Torsional levels of isoxazole-3-carbaldehyde

Let φ be the N–C–C–O dihedral angle of isoxazole-3-carbaldehyde (SMILES O=Cc1ccon1). In cm⁻¹, on 2π-periodic functions,

H = −(d/dφ)F(d/dφ) + V, F = 2.06 + 0.03 cos φ + 0.1 cos 2φ,
V = 1765 + 634 cos φ − 1033 cos 2φ + 98 cos 3φ.

V was fitted to MP2/def2-TZVP energies along a relaxed scan (rms error 8 cm⁻¹), and F to the inverse reduced moment of inertia; the rounded numbers define H. Let E₀ < E₁ < … be the levels whose states are even in φ. Bound the ground level E₀ and the spacings above it, and find what they prove about the shape of isoxazole-3-carbaldehyde. All claims are about this model, not about experiment.

Bounds, including derived ones, the tabulated min U and any figure marked "at least", are rounded outwards (lower ones down, upper ones up). Percentages come from the printed numbers.

Between 0° and 180°, V peaks at 85° (2812.2). The well at 0° has V = 1464.000 and V″ = 2616.00, so its harmonic quantum is √(2·2.19000·2616.00) = 107.042 and its harmonic ground level 1517.521. The well at 180° has V = 0.000 and V″ = 5648.00, so its harmonic quantum is √(2·2.13000·5648.00) = 155.114 and its harmonic ground level 77.557.

For any S(φ), Barta's inequality with exp S gives E₀ ≥ min U, where U = V − (FS′)′ − FS′². A cosine series S makes U a polynomial in cos φ, whose minimum is checked by Sturm's theorem.

S = −36.06 cos φ gives U ≈ 458.1748 + 551.7670 cos φ + 240.2353 cos 2φ + 102.3434 cos 3φ + 32.5081 cos 4φ, with the minimum 76.7770 at 173°.

S = −37.26 cos φ − 0.2986 cos 2φ gives a U with the minima 76.8178 at 97° and 76.8121 at 173°.

S = −36.7024188 cos φ + 0.007700787 cos 2φ + 0.073763801 cos 3φ gives a U with the minima 76.827711 at 168° and 76.827711 at 180°.

cosines in S | best min U found | distance to the upper bound 76.827712, relative to the zero-point energy 76.8 | time
1 | 76.777 | 0.066% | 80 ms
2 | 76.812 | 0.020% | 100 ms
3 | 76.827710 | 2.6×10⁻⁶% | 200 ms

Excited levels need another argument. Keep cos mφ for m ≤ M. Within the omitted waves H ≥ 1.95m², and only the first 3 of them couple back, so a finite matrix bounds every level from below. That floor passes E₆ only from m ≈ √(1517/1.95) = 27.9. The upper ends are Ritz values, and the results after this table use M = 48. Rows that would repeat the one above are left out.

M | E₀ | E₆ | time
12 | [−49, 80] | [563, 1996] | 9 ms
18 | [76.748, 76.849] | [943, 1726] | 10 ms
24 | [76.827675, 76.827736] | [1288, 1556] | 20 ms
30 | [76.827711, 76.827712] | [1516.940759, 1516.940760] | 30 ms

In this table Barta's bound with 3 cosines is passed at M = 30. The lowest harmonic level, 77.557, is too high by at least 0.72.

With E₁ in [379.3136, 379.3137], the spacing E₁ − E₀ is 302.48 to 302.49. The same truncation works in the other sector, where the bounds are subtracted before rounding. Among sin mφ, the lowest level is 152.54 to 152.55 above E₀. E₀ is about 2735.4 below the lowest peak, at 85°.

Which levels belong to the well at 0°? A Ritz vector's residual, over the certified distance to the neighbouring levels, bounds the error in any probability (Davis–Kahan), here by 3×10⁻⁶. The weights from 0° to 85°, with its symmetric images, are:

level | energy | weight
E₀ | [76.827711, 76.827712] | ≤ 0.001
E₁ | [379.3136, 379.3137] | ≤ 0.001
E₂ | [671.2055, 671.2056] | ≤ 0.001
E₃ | [952.1362, 952.1363] | ≤ 0.001
E₄ | [1221.6678, 1221.6679] | ≤ 0.001
E₅ | [1479.2680, 1479.2681] | ≤ 0.001
E₆ | [1516.940759, 1516.940760] | ≥ 0.999

So E₆ is the first of these levels to lie mostly in that range, and it is below the well's rim, 2812.2. That conformer of isoxazole-3-carbaldehyde is 1440.1 to 1440.2 cm⁻¹ above the ground level. Against the well at 180°, the minima alone would say 1464.00, and the harmonic levels 1439.96.

Gaps and ratios use the printed bounds unless stated. Intermediate decimals and uncertified values are each rounded from full precision.